Hydrogen in a hard sphere with a field gradient and a magnetic field

In atomic units and without spin, H = ½(p + A)² − 1/r − 20(2z² − x² − y²), with A = 4(−y, x, 0), in the continuum ball r < 1, with ψ = 0 at its wall. Enclose E, the lowest level with L_z = −1 and even parity in z. Levels are counted within that sector.

Bounds are rounded outwards (lower ones and floors down, upper ones up). Gaps come from the printed numbers.

Split off U = −20(2z² − x² − y²) + 8(x² + y²), which is at least −40 in the ball. The rest, including 4L_z, separates, and local energies bound its first levels:
level | orbital | at least | with U = −40
1 | 2p | 4.22 | −35.78
2 | 4f | 18.89 | −21.11
3 | 3p | 23.47 | −16.53
4 | 6h | 38.37 | −1.63
5 | 5f | 48.39 | 8.39
6 | 4p | 52.75 | 12.75
7 | 8k | 62.62 | 22.62

Try f = r(1 − r)Y(1, −1), where Y(ℓ, m) are normalized spherical harmonics with Condon–Shortley signs.
  (2z² − x² − y²)Y(1, −1) = r²[−(2/5)Y(1, −1) + (6√14/35)Y(3, −1)], and ⟨r²⟩ = 5/12.
  (x² + y²)Y(1, −1) = r²[(4/5)Y(1, −1) − (2√14/35)Y(3, −1)], and ⟨r²⟩ = 5/12.
With ⟨½p²⟩ = 21/2 and ⟨1/r⟩ = 7/4, E ≤ 10.5 − 1.75 − 4 + 10/3 + 8/3 ≤ 10.75, and the variance is 105.8. Temple's bound E ≥ ⟨H⟩ − variance/(ρ − ⟨H⟩) needs a floor ρ under level 2 but above ⟨H⟩, and −21.11 is too low.

To raise it, replace U by sU − 40(1 − s), so that every level rises with s. A floor ρ for one level then stays valid at larger s. There, each negative root of (H − ρ)v = μ(H − ρ)²v in a basis gives a floor ρ + 1/μ for one of the levels below (Lehmann). With 56 polynomials, and each s chosen beforehand from their Ritz values:
s | floor used | new floors, from level 1 | seconds, given the matrices
0.2 | 22.62 for level 7 | −26.85, −13.65, −7.44, 5.73, 15.98, 21.87 | 0.003
0.35 | 21.87 for level 6 | −20.32, −8.21, −0.55, 11.15, 21.60 | 0.003
0.6 | 21.60 for level 5 | −9.83, 0.71, 10.91, 20.06 | 0.002
0.75 | 20.06 for level 4 | −3.83, 6.08, 17.74 | 0.003
1 | 17.74 for level 3 | 5.53, 15.19 | 0.003
With ρ = 15.19 as the floor for level 2, the single function f gives E ≥ 10.750 − 105.8/4.44 ≥ −14. Four orthogonal functions, each normalized, do better:
function | row of H | row of H² | coefficient
r(1 − r)Y(1, −1) | 10.75, −6.70, 0, 0 | 221.32, −245.44, −130.74, 65.88 | 15
r³(1 − r)Y(3, −1) | −6.70, 19.97, 11.07, −9.84 | −245.44, 936.61, 1940.52, −699.20 | 10
r³(1 − r)(r − 3/4)Y(3, −1) | 0, 11.07, 59.68, −5.12 | −130.74, 1940.52, 7742.12, −881.10 | −2
r⁵(1 − r)Y(5, −1) | 0, −9.84, −5.12, 43.82 | 65.88, −699.20, −881.10, 3855.04 | 1
That mixture has ⟨H⟩ ≈ 2069.17/330 ≈ 6.27, ⟨H²⟩ ≈ 26389.92/330 ≈ 79.97 and variance 40.7, so 1.7 ≤ E ≤ 6.3.

Lehmann's lower bound is Temple's for the best mixture. Here it and Ritz's upper bound use polynomials in r, x, y and z that vanish at the wall, and Δ ≈ 9.66 is the distance to level 2.
degree | functions | Lehmann from 15.19 | Ritz | gap/Δ | seconds, given the matrices
2 | 1 | −14 | 11 | 2.6 | 0.003
3 | 2 | 3.7 | 9.2 | 0.57 | 0.003
4 | 4 | 4.4 | 6.9 | 0.26 | 0.003
5 | 6 | 5.46 | 6.26 | 0.083 | 0.003
6 | 9 | 5.51 | 5.76 | 0.026 | 0.003
8 | 16 | 5.532 | 5.551 | 0.0020 | 0.004
10 | 25 | 5.5327 | 5.5340 | 1.3e-4 | 0.004
12 | 36 | 5.53332 | 5.53347 | 1.6e-5 | 0.005
15 | 56 | 5.53346046 | 5.53346078 | 3.3e-8 | 0.005
The first floor, −21.11, is below E itself.

The best function has ⟨2z² − x² − y²⟩ ≈ 0.288 (f has −0.167) and ⟨x² + y²⟩ ≈ 0.185 (f has 0.333), and its largest weights are 0.66647 on Y(1, −1), 0.30343 on Y(3, −1), 0.02903 on Y(5, −1), 0.00105 on Y(7, −1) and 1.8e-5 on Y(9, −1) (uncertified).

Scaling the applied fields:
factor | steps in s | level 2's floor before | after | lower | upper
0.1 | 1 | 18.49 | 22.09 | 8.1163 | 8.1164
0.3 | 1 | 9.69 | 20.41 | 7.8897 | 7.8898
0.7 | 3 | −7.91 | 17.15 | 7.0386 | 7.0387
1 | 5 | −21.11 | 15.19 | 5.5334 | 5.5335
1.3 | 6 | −34.31 | 13.91 | 2.9218 | 2.9219